Ground state of 6 logarithmic charges on the interval (0, 1) beside 2 fixed charges

6 classical unit charges move on the interval (0, 1), with the pair energy −ln|x − x′|. Each also has the energy U(x) = −2 ln|x| − 3 ln|x − 1|, from a charge 2 fixed at 0 and a charge 3 fixed at 1. Find the lowest energy E₀, and how close small clusters come to it from below.

Bounds are rounded outwards (lower ones down, upper ones up). Gaps come from the printed bounds.

With the order fixed, every term is convex, so the energy lies above its tangent plane and a stationary point is that sector's minimum. Following Stieltjes, let y = Π(x − x_i). The force on x_i from the other mobile charges is y″/(2y′), and must equal U′ = −2/x − 3/(x − 1). So (x² − x)y″ + (10x − 4)y′ vanishes at all 6 zeros of y, and is a multiple of y. The leading power fixes the factor as 90.

The operator acts as x ↦ 10x − 4, x² ↦ 22x² − 10x, x³ ↦ 36x³ − 18x², x⁴ ↦ 52x⁴ − 28x³, x⁵ ↦ 70x⁵ − 40x⁴, x⁶ ↦ 90x⁶ − 54x⁵. Matching powers from the top, each coefficient is the one before times −27/10, −20/19, −14/27, −9/34, −1/8, −2/45, so y is proportional to the shifted Jacobi polynomial 6460x⁶ − 17442x⁵ + 18360x⁴ − 9520x³ + 2520x² − 315x + 14, with zeros at 0.096, 0.215, 0.36, 0.52, 0.681, 0.829.

The energy needs only symmetric functions. The discriminant Π(x_i − x_j)² is 2⁻¹²·3⁶·5⁻⁵·7⁴·11⁵·17⁻⁷·19⁻⁹, while |y(0)| = 2⁻¹·5⁻¹·7·17⁻¹·19⁻¹ and |y(1)| = 2⁻²·5⁻¹·7·11·17⁻¹·19⁻¹. So
E₀ = 14 ln 2 − 3 ln 3 + 7.5 ln 5 − 7 ln 7 − 5.5 ln 11 + 8.5 ln 17 + 9.5 ln 19,
which lies between 43.723696 and 43.723697.

Cluster bounds, for comparison. Averaging over all subsets of m charges, E is 30/(m(m − 1)) times the mean energy of a subset in the weaker field tU, with t = (m − 1)/5. The same equation gives a subset's minimum. The last column is the gap per pair, relative to the unit coupling.
m | t | polynomial | best positions | minimum | factor | lower bound | gap
2 | 1/5 | 50x² − 45x + 6 | 0.163, 0.737 | 2.31091 | 15 | 34.663 | 60%
3 | 2/5 | 3500x³ − 4725x² + 1755x − 156 | 0.13, 0.439, 0.781 | 7.84831 | 5 | 39.241 | 30%
4 | 3/5 | 3125x⁴ − 5625x³ + 3375x² − 765x + 51 | 0.113, 0.317, 0.566, 0.804 | 16.57417 | 5/2 | 41.435 | 15%
5 | 4/5 | 437500x⁵ − 984375x⁴ + 813750x³ − 302250x² + 48825x − 2604 | 0.103, 0.253, 0.439, 0.636, 0.819 | 28.52483 | 3/2 | 42.787 | 6.2%